Intermediate Hamiltonians for a regularized Yukawa well

In the continuum in three dimensions, H = −∇² + V(r) (ħ = 1, mass ½), with V(r) = −5(e^(−r) − e^(−3r))/r. Bound the lowest level E with ℓ = 0, by splitting off a solvable Coulomb Hamiltonian H₀ and projecting the rest on N functions. Errors, in brackets, are relative to the binding energy.

Bounds are rounded outwards (lower ones down, upper ones up), and the Sturmians' κ and Z in the safe direction. Errors come from the printed numbers.

Write H = H₀ + W with W > 0. By Cauchy–Schwarz, W ≥ Σ|i⟩(B⁻¹)ᵢⱼ⟨j| for any N functions, where Bᵢⱼ = ⟨i|1/W|j⟩. Bazley takes H₀'s lowest eigenstates, so the levels are bounded below by those of an N×N matrix, but capped at the first level of H₀ that is left out. Ritz's upper bound uses ⟨i|W|j⟩ in place of B⁻¹. Integrals and eigenvalues are enclosed in interval arithmetic, and errors are measured from the middle of a validated node count's interval. The tables give that matrix's lowest eigenvalue, the cap, and the resulting bounds.

For ℓ = 0, −0.43469 < E < −0.43468. The base potential −2/r leaves W = (2 − 5e^(−r) + 5e^(−3r))/r. H₀'s levels begin −1, −1/4 and −1/9, and its first two reduced radial functions are r e^(−r) and (1 − r/2)r e^(−r/2). In the first, ⟨1/W⟩ ≈ 2.48234, whose inverse 0.402846 replaces ⟨W⟩ = 26/45 ≈ 0.577778. For N = 2, with normalized functions, B ≈ [[2.48234, 0.186621], [0.186621, 3.19225]] and B⁻¹ ≈ [[0.404624, −0.0236546], [−0.0236546, 0.314642]].
N | matrix's lowest | cap | lower | Ritz
1 | −0.5972 | −1/4 | −0.598 (38%) | −0.422 (2.9%)
2 | −0.5962 | −1/9 | −0.597 (37%) | −0.422 (2.9%)
3 | −0.5958 | −1/16 | −0.596 (37%) | −0.422 (2.9%)
4 | −0.5956 | −0.04 | −0.596 (37%) | −0.422 (2.9%)
6 | −0.5955 | −1/49 | −0.596 (37%) | −0.422 (2.9%)

The deeper base −2.2/r, tuned for N = 6, has the levels −1.21, −0.3025 and −121/900. In its lowest state, ⟨1/W⟩ ≈ 1.50952, whose inverse 0.662462 replaces ⟨W⟩ = 1741069/2163200 ≈ 0.804858. For N = 2, with normalized functions, B ≈ [[1.509521, −0.03568989], [−0.03568989, 2.588634]] and B⁻¹ ≈ [[0.662678, 0.00913644], [0.00913644, 0.386430]].
N | matrix's lowest | cap | lower | Ritz
1 | −0.5475 | −0.3025 | −0.548 (26%) | −0.405 (6.8%)
2 | −0.5475 | −121/900 | −0.548 (26%) | −0.410 (5.7%)
3 | −0.5475 | −0.075625 | −0.548 (26%) | −0.411 (5.4%)
4 | −0.5475 | −0.0484 | −0.548 (26%) | −0.411 (5.4%)
6 | −0.5475 | −121/4900 | −0.548 (26%) | −0.411 (5.4%)

Bound Coulomb states are not complete, but the Sturmians Sₙ, which are r e^(−κr) times Laguerre polynomials orthonormal in the weight 1/r, are. With a base −Z/r, they make H₀ + κ² diagonal, with entries 2κ(n + 1) − Z for n = 0, 1, …. Projecting W on Sₙ/r then proves E ≥ −κ² if that diagonal plus B⁻¹ is positive, and no omitted entry is negative. Any Z ≥ 2 keeps W positive, and Z is taken about as large as the omitted entries allow. The Ritz column uses its own κ, at which −κ² is its result. For N = 1, κ = 0.7 and Z = 2.79 give the entries −1.39 and 0.01, and B⁻¹ ≈ 1.39068 lifts the first to 0.00068. For N = 2, κ = 0.675 and Z = 4 give the entries −2.65, −1.3 and 0.05. Then B ≈ [[0.3687897, 0.06219564], [0.06219564, 0.3159699]], and the sum [[0.154679, −0.552074], [−0.552074, 1.97353]] has determinant 0.00048.
N | κ | Z | lower | Sturmian Ritz | time
1 | 0.7 | 2.79 | −0.490 (13%) | none found | 40 ms
2 | 0.675 | 4 | −0.456 (4.9%) | −0.404 (7.1%) | 0.1 s
3 | 0.6674 | 5.3 | −0.446 (2.6%) | −0.424 (2.5%) | 0.2 s
4 | 0.6636 | 6.6 | −0.4404 (1.3%) | −0.424 (2.5%) | 0.3 s
6 | 0.6604 | 9.2 | −0.4362 (0.35%) | −0.4282 (1.5%) | 0.5 s
From below, one Sturmian beats the best result with six bound states.